Closed walks for free fermions on a graph of seven sites and seven bonds

Each site has one fermion mode, and the number of particles is free. Enclose the lowest eigenvalue E₀ of
  (a) H = (−c₁†c₂ − c₂†c₃ − c₂†c₄ − c₃†c₅ − c₄†c₆ − c₅†c₇ − c₆†c₇ + h.c.) + c₁†c₁ − c₂†c₂ − c₃†c₃ − c₄†c₄ − c₅†c₅ − c₆†c₆ − c₇†c₇
  (b) H = (c₁†c₂ − c₂†c₃ − c₂†c₄ − c₃†c₅ − c₄†c₆ − c₅†c₇ − c₆†c₇ + h.c.) + c₁†c₁ − c₂†c₂ − c₃†c₃ − c₄†c₄ + c₅†c₅ + c₆†c₆ + c₇†c₇
  (c) H = (−c₁†c₂ − 2c₂†c₃ − 2c₂†c₄ − c₃†c₅ − c₄†c₆ − 2c₅†c₇ − 2c₆†c₇ + h.c.)

Bounds, including intermediate ones, are rounded outwards (lower ones down, upper ones up). Percentages come from the rounded numbers as printed.

(a) Let T be the one-particle matrix. Filling its negative levels gives E₀ = (tr T − S)/2, with S = tr |T|. S is bounded through the traces of powers of T, which are sums over closed walks. Here tr T = −5. Applied to each site's unit vector, T, T² and T³ give
  site 1: (1, −1, 0, 0, 0, 0, 0), (2, 0, 1, 1, 0, 0, 0), (2, −4, −1, −1, −1, −1, 0)
  site 2: (−1, −1, −1, −1, 0, 0, 0), (0, 4, 2, 2, 1, 1, 0), (−4, −8, −7, −7, −3, −3, −2)
  site 3 (and 4, in another order): (0, −1, −1, 0, −1, 0, 0), (1, 2, 3, 1, 2, 0, 1), (−1, −7, −7, −3, −6, −2, −3)
  site 5 (and 6): (0, 0, −1, 0, −1, 0, −1), (0, 1, 2, 0, 3, 1, 2), (−1, −3, −6, −2, −7, −3, −6)
  site 7: (0, 0, 0, 0, −1, −1, −1), (0, 0, 1, 1, 2, 2, 3), (0, −2, −3, −3, −6, −6, −7)
Their squared norms add up to tr T² = 2 + 4 + 2·3 + 2·3 + 3 = 21, tr T⁴ = 6 + 26 + 2·20 + 2·19 + 19 = 129 and tr T⁶ = 24 + 200 + 2·157 + 2·144 + 143 = 969. By Hölder's inequality, √((tr T²)³/tr T⁴) ≤ S ≤ √(n tr T²) for n sites. That is √(21³/129) ≤ S ≤ √(7·21), or 8.4729 ≤ S ≤ 12.1244.

By the rows' sums of absolute values, every level has a size x between 0 and 4. Sum over the levels a polynomial that is nonnegative there, and whose only odd power is x:
  (2x − 3)²(4 − x)(x + 7) = −4x⁴ + 139x² − 363x + 252, so S ≤ (−4·129 + 139·21 + 252·7)/363 = 1389/121 ≤ 11.4794
  (x² − 4x + 3)²(x² + 8x + 19) = x⁶ − 23x⁴ + 235x² − 384x + 171, so S ≤ (969 − 23·129 + 235·21 + 171·7)/384 = 689/64 ≤ 10.7657
  x(2x − 5)²(4 − x)(36x² + 324x + 845) = −144x⁶ + 4504x⁴ − 56325x² + 84500x, so S ≥ (144·969 − 4504·129 + 56325·21)/84500 ≥ 8.7733
Finally, E₀ = (−5 − S)/2.

Hence −7.8829 ≤ E₀ ≤ −6.8866, a gap of 23% of the upper bound's depth below the spectrum's mean (at −5/2). Numerically (uncertified) E₀ ≈ −7.3995, so the upper bound has 51% of the slack.

(b) Here tr T = 1. Applied to each site's unit vector, T, T² and T³ give
  site 1: (1, 1, 0, 0, 0, 0, 0), (2, 0, −1, −1, 0, 0, 0), (2, 4, 1, 1, 1, 1, 0)
  site 2: (1, −1, −1, −1, 0, 0, 0), (0, 4, 2, 2, 1, 1, 0), (4, −8, −7, −7, −1, −1, −2)
  site 3 (and 4): (0, −1, −1, 0, −1, 0, 0), (−1, 2, 3, 1, 0, 0, 1), (1, −7, −5, −3, −4, −2, 1)
  site 5 (and 6): (0, 0, −1, 0, 1, 0, −1), (0, 1, 0, 0, 3, 1, −2), (1, −1, −4, −2, 5, 3, −6)
  site 7: (0, 0, 0, 0, −1, −1, 1), (0, 0, 1, 1, −2, −2, 3), (0, −2, 1, 1, −6, −6, 7)
So tr T² = 2 + 4 + 2·3 + 2·3 + 3 = 21, tr T⁴ = 6 + 26 + 2·16 + 2·15 + 19 = 113 and tr T⁶ = 24 + 184 + 2·105 + 2·92 + 127 = 729. By Hölder's inequality, √(21³/113) ≤ S ≤ √(7·21), or 9.0529 ≤ S ≤ 12.1244.

Now x ≤ 4:
  (2x − 3)²(4 − x)(x + 7) = −4x⁴ + 139x² − 363x + 252, so S ≤ (−4·113 + 139·21 + 252·7)/363 = 4231/363 ≤ 11.6557
  (2x² − 7x + 5)²(4x² + 28x + 59) = 16x⁶ − 272x⁴ + 2211x² − 3430x + 1475, so S ≤ (16·729 − 272·113 + 2211·21 + 1475·7)/3430 ≤ 10.9866
  x(x − 2)²(4 − x)(x² + 8x + 18) = −x⁶ + 26x⁴ − 232x² + 288x, so S ≥ (729 − 26·113 + 232·21)/288 = 2663/288 ≥ 9.2465
Finally, E₀ = (1 − S)/2.

Hence −4.9933 ≤ E₀ ≤ −4.1232, a gap of 19% of the upper bound's depth below the spectrum's mean (at 1/2). Numerically E₀ ≈ −4.8174, so the upper bound has 80% of the slack.

(c) Here tr T = 0. Applied to each site's unit vector, T, T² and T³ give
  site 1: (0, −1, 0, 0, 0, 0, 0), (1, 0, 2, 2, 0, 0, 0), (0, −9, 0, 0, −2, −2, 0)
  site 2: (−1, 0, −2, −2, 0, 0, 0), (0, 9, 0, 0, 2, 2, 0), (−9, 0, −20, −20, 0, 0, −8)
  site 3 (and 4): (0, −2, 0, 0, −1, 0, 0), (2, 0, 5, 4, 0, 0, 2), (0, −20, 0, 0, −9, −8, 0)
  site 5 (and 6): (0, 0, −1, 0, 0, 0, −2), (0, 2, 0, 0, 5, 4, 0), (−2, 0, −9, −8, 0, 0, −18)
  site 7: (0, 0, 0, 0, −2, −2, 0), (0, 0, 2, 2, 0, 0, 8), (0, −8, 0, 0, −18, −18, 0)
So tr T² = 1 + 9 + 2·5 + 2·5 + 8 = 38, tr T⁴ = 9 + 89 + 2·49 + 2·45 + 72 = 358 and tr T⁶ = 89 + 945 + 2·545 + 2·473 + 712 = 3782. By Hölder's inequality, √(38³/358) ≤ S ≤ √(7·38), or 12.3803 ≤ S ≤ 16.3096.

Now x ≤ 5:
  (x − 2)²(5 − x)(x + 9) = −x⁴ + 57x² − 196x + 180, so S ≤ (−358 + 57·38 + 180·7)/196 = 767/49 ≤ 15.6531
  (x² − 5x + 5)²(x² + 10x + 30) = x⁶ − 35x⁴ + 575x² − 1250x + 750, so S ≤ (3782 − 35·358 + 575·38 + 750·7)/1250 = 14.6816
  x(x − 3)²(5 − x)(11x² + 121x + 384) = −11x⁶ + 518x⁴ − 9531x² + 17280x, so S ≥ (11·3782 − 518·358 + 9531·38)/17280 = 6823/540 ≥ 12.6351
Finally, E₀ = −S/2.

Hence −7.3408 ≤ E₀ ≤ −6.3175, a gap of 16% of the upper bound's depth below the spectrum's mean (at 0). Numerically E₀ ≈ −6.9235, so the upper bound has 59% of the slack.